Orientation of HCCCP in 10 kV/cm and 40 GW/cm²

Treat HCCCP as a rigid linear rotor with B = 2.64 GHz. A static field of 10 kV/cm acts on its dipole of 0.78 D, and a nonresonant laser of 40 GW/cm², polarized along that field, acts on its polarizability anisotropy of 12 Å³ (B3LYP/def2-SVPD). The coupling is 0.5034 GHz per D·kV/cm and 0.3163 GHz per Å³·GW/cm². In units of B, rounded, with constants dropped and nuclear spin ignored,

H = J² − 1.49 cos θ − 57.5 cos²θ,

where θ is the angle between axis and field. The angular momentum J has projection M = 0 on the field. Bound the lowest energy E in this sector, and its ⟨cos θ⟩. All claims are about this model, not about experiment.

Bounds, including derived ones and the tabulated min U and max U, are rounded outwards (lower ones down, upper ones up). Slacks come from the printed numbers.

Put c = cos θ and write the state's θ dependence as f(c). Then H takes f to −(1 − c²)f″ + 2cf′ + (−1.49c − 57.5c²)f. Dropping the derivatives gives E ≥ −58.99, from c = 1. The field-free state f = 1 has ⟨c⟩ = 0 and ⟨c²⟩ = 1/3, so E ≤ −19.16.

For f = exp(∫W dc) the local energy is

U = −1.49c − 57.5c² + 2cW − (1 − c²)(W′ + W²),

and Barta's inequalities put E between its least and greatest values on [−1, 1]. The least is concave in W, so finding a good polynomial W is a convex problem.

W = 0.7 gives U = −0.49 − 0.09c − 57.01c², with minima −57.4 at c = −1 and −57.6 at c = 1.

W = 0.9 + 6.2c gives U = −7.01 − 10.85c − 76.53c² + 11.16c³ + 38.44c⁴, with minima −45.410 at c = −1 and −45.560 at c = 0.93.

W = 3.87 + 6.378c − 3.159c² gives U ≈ −21.3549 − 36.79772c − 39.61732c² + 77.02592c³ + 6.24894c⁴ − 40.2962c⁵ + 9.97928c⁶, with minima −44.8098 at c = −0.98, −44.8107 at c = 0.87 and −44.8120 at c = 1.

In the table, Ritz's upper bound uses a polynomial f of one degree more than W. Degree 25 gives E ≤ −44.75697058, which is 25.6 below the field-free state's energy. Slack is the distance from min U up to that bound, relative to 25.6. The moments are those of the dual optimum, an uncertified distribution on the lowest points of U.

degree of W | min U | slack | max U | Ritz | ⟨c⟩ | ⟨c²⟩ | time
0 | −58 | 52% | 0 | −32 | 0.000 | 1.000 | 20 ms
1 | −45.57 | 3.2% | −6 | −39.1 | 0.866 | 0.871 | 40 ms
2 | −44.812 | 0.21% | −15 | −42.2 | 0.923 | 0.868 | 70 ms
3 | −44.7634 | 0.025% | −22 | −43.79 | 0.855 | 0.869 | 100 ms
5 | −44.7580 | 0.0040% | −25 | −44.684 | 0.928 | 0.869 | 200 ms
7 | −44.757008 | 0.00015% | −31 | −44.7548 | 0.929 | 0.869 | 500 ms
10 | −44.75697124 | 2.6×10⁻⁶% | −38.0 | −44.7569678 | 0.929 | 0.869 | 700 ms

The state of degree 25 has ⟨c⟩ = 0.929 and ⟨c²⟩ = 0.869. Altogether −44.75697124 ≤ E ≤ −44.75697058, or about −118.2 GHz for HCCCP. Barta's lower bound is closer than Ritz's upper one at degree 1, 2, 3, 5, 7 and 10. The constant W = 1.49/2 would make U flat, and the bound exact, if the cos²θ coupling were W² ≈ 0.555 in place of 57.5.

E is concave in the coupling x = 1.49 of cos θ, with slope −⟨cos θ⟩. Lower bounds on either side (each from its own W), with the Ritz bound at x (rounded up), therefore enclose the slope. W of degree 0 gives E ≥ −71 at x = −28.51 and E ≥ −73 at 31.49, so (−71 + 44)/30 ≤ ⟨cos θ⟩ ≤ (−44 + 73)/30, or −0.9 ≤ ⟨cos θ⟩ ≤ 1.0 (one side is trivial). W of degree 1 gives E ≥ −45.6 at x = −1.51 and E ≥ −48.2 at 4.49, so (−45.6 + 44.7)/3 ≤ ⟨cos θ⟩ ≤ (−44.7 + 48.2)/3, or −0.3 ≤ ⟨cos θ⟩ ≤ 1.2 (one side is trivial). W of degree 10 gives E ≥ −44.6640379 at x = 1.39 and E ≥ −44.8499087 at 1.59, so (−44.6640379 + 44.7569705)/0.1 ≤ ⟨cos θ⟩ ≤ (−44.7569705 + 44.8499087)/0.1, or 0.929326 ≤ ⟨cos θ⟩ ≤ 0.929382. The mean dipole of HCCCP along the field is between 0.724874 and 0.724918 D.

Gaps and ratios use the printed bounds unless stated. Intermediate decimals and uncertified values are each rounded from full precision. The final lower bound is the table's at degree 10.